A sum of squares for two coupled anharmonic coordinates

(a) A particle in two dimensions has H = −∇² + V with V = x⁴ + x²y²/4 + 9y⁴ − xy/2 (ħ²/2m = 1). E₀ is its lowest energy. Enclose E₀ between a sum of squares and a Gaussian.
(b) As in (a), with V = x⁴ + x²y²/4 + 9y⁴ − 2xy.
(c) As in (a), with V = x⁴ + x²y²/4 + 9y⁴ − 4xy.

Bounds are rounded outwards (lower ones down, upper ones up). Gaps and percentages come from the rounded numbers as printed.

(a) For any real vector field W, H = ΣAᵢ†Aᵢ + U with Aᵢ = ∂ᵢ + Wᵢ and U = V + div W − |W|². So E₀ ≥ min U.

W = (x, y) has div W = 2 and |W|² = x² + y², so
  U = x⁴ + x²y²/4 + 9y⁴ − x² − xy/2 − y² + 2
    = (x² − y²/8 − 1/2)² + (575/64)(y² − 52/575)² + (1/2)(xy − 1/2)² + y²/2 + 7137/4600
and E₀ ≥ 7137/4600 > 1.55.

W = (x, 2y) has div W = 3 and |W|² = x² + 4y², so
  U = x⁴ + x²y²/4 + 9y⁴ − x² − xy/2 − 4y² + 3
    = (x² − 3y²/8 − 1/2)² + (567/64)(y² − 20/81)² + (xy − 1/4)² + 2783/1296
and E₀ ≥ 2783/1296 > 2.14.

W = (x − y/12, 2y − x/12) has div W = 3 and |W|² = 145x²/144 − xy/2 + 577y²/144, so
  U = x⁴ + x²y²/4 + 9y⁴ − 145x²/144 − 577y²/144 + 3
    = (x² + y²/8 − 145/288)² + (575/64)(y² − 971/4140)² + y²/3 + 89515/39744
and E₀ ≥ 89515/39744 > 2.25.

Upper bound. Let ψ² be Gaussian with covariance C = [[α, κ], [κ, β]] and mean 0, so that its kinetic energy is tr C⁻¹/4. Here ⟨V⟩ = 3α² + αβ/4 + κ²/2 + 27β² − κ/2. With α = 1/3, β = 1/6 and κ = 0, E₀ ≤ (3/4 + 3/2) + (1/3 + 1/72 + 3/4) = 241/72 < 3.35.

So 2.25 ≤ E₀ ≤ 3.35, a gap of 33% of the zero-point energy (3.29). Numerically (uncertified) E₀ ≈ 3.280. On the same scale the lower bounds 1.55, 2.14 and 2.25 miss it by 53%, 35% and 31%, and the upper by 2.1%.

(b) W = (x, y) has div W = 2 and |W|² = x² + y², so
  U = x⁴ + x²y²/4 + 9y⁴ − x² − 2xy − y² + 2
    = (x² − 7y²/8 − 1/2)² + (527/64)(y² − 60/527)² + 2(xy − 1/2)² + 1205/1054
and E₀ ≥ 1205/1054 > 1.14.

W = (x, 2y) has div W = 3 and |W|² = x² + 4y², so
  U = x⁴ + x²y²/4 + 9y⁴ − x² − 2xy − 4y² + 3
    = (x² − 7y²/8 − 1/2)² + (527/64)(y² − 156/527)² + 2(xy − 1/2)² + 1611/1054
and E₀ ≥ 1611/1054 > 1.52.

W = (x − y/3, 2y − x/3) has div W = 3 and |W|² = 10x²/9 − 2xy + 37y²/9, so
  U = x⁴ + x²y²/4 + 9y⁴ − 10x²/9 − 37y²/9 + 3
    = (x² − 5y²/24 − 5/9)² + (5159/576)(y² − 8/33)² + 2x²y²/3 + 643/297
and E₀ ≥ 643/297 > 2.16.

Upper bound. Here ⟨V⟩ = 3α² + αβ/4 + κ²/2 + 27β² − 2κ. With α = 1/3, β = 1/6 and κ = 0, E₀ ≤ (3/4 + 3/2) + (1/3 + 1/72 + 3/4) = 241/72 < 3.35.

So 2.16 ≤ E₀ ≤ 3.35, a gap of 35% of the zero-point energy (3.41). Numerically (uncertified) E₀ ≈ 3.252. On the same scale the lower bounds 1.14, 1.52 and 2.16 miss it by 62%, 51% and 32%, and the upper by 2.9%.

(c) W = (x, y) has div W = 2 and |W|² = x² + y², so
  U = x⁴ + x²y²/4 + 9y⁴ − x² − 4xy − y² + 2
    = (x² − 3y²/8 − 1)² + (567/64)(y² − 152/567)² + (xy − 1/2)² + (x − 3y/2)² + 3y²/4 + 257/2268
and E₀ ≥ 257/2268 > 0.113.

W = (x/2, 3y/2) has div W = 2 and |W|² = x²/4 + 9y²/4, so
  U = x⁴ + x²y²/4 + 9y⁴ − x²/4 − 4xy − 9y²/4 + 2
    = (x² − 3y²/8 − 5/8)² + (567/64)(y² − 61/189)² + (xy − 1/2)² + (x − 3y/2)² + 3y²/4 + 55/126
and E₀ ≥ 55/126 > 0.436.

W = (x − 2y/3, 2y − 2x/3) has div W = 3 and |W|² = 13x²/9 − 4xy + 40y²/9, so
  U = x⁴ + x²y²/4 + 9y⁴ − 13x²/9 − 40y²/9 + 3
    = (x² + y²/8 − 13/18)² + (575/64)(y² − 52/207)² + y²/4 + 1187/621
and E₀ ≥ 1187/621 > 1.911.

Upper bound. Here ⟨V⟩ = 3α² + αβ/4 + κ²/2 + 27β² − 4κ. With α = 1/3, β = 1/6 and κ = 1/30, E₀ ≤ (75/98 + 75/49) + (1/3 + 13/900 + 3/4 − 2/15) = 71891/22050 < 3.261.

So 1.911 ≤ E₀ ≤ 3.261, a gap of 36% of the zero-point energy (3.80). Numerically (uncertified) E₀ ≈ 3.1604. On the same scale the lower bounds 0.113, 0.436 and 1.911 miss it by 80%, 72% and 33%, and the upper by 2.6%.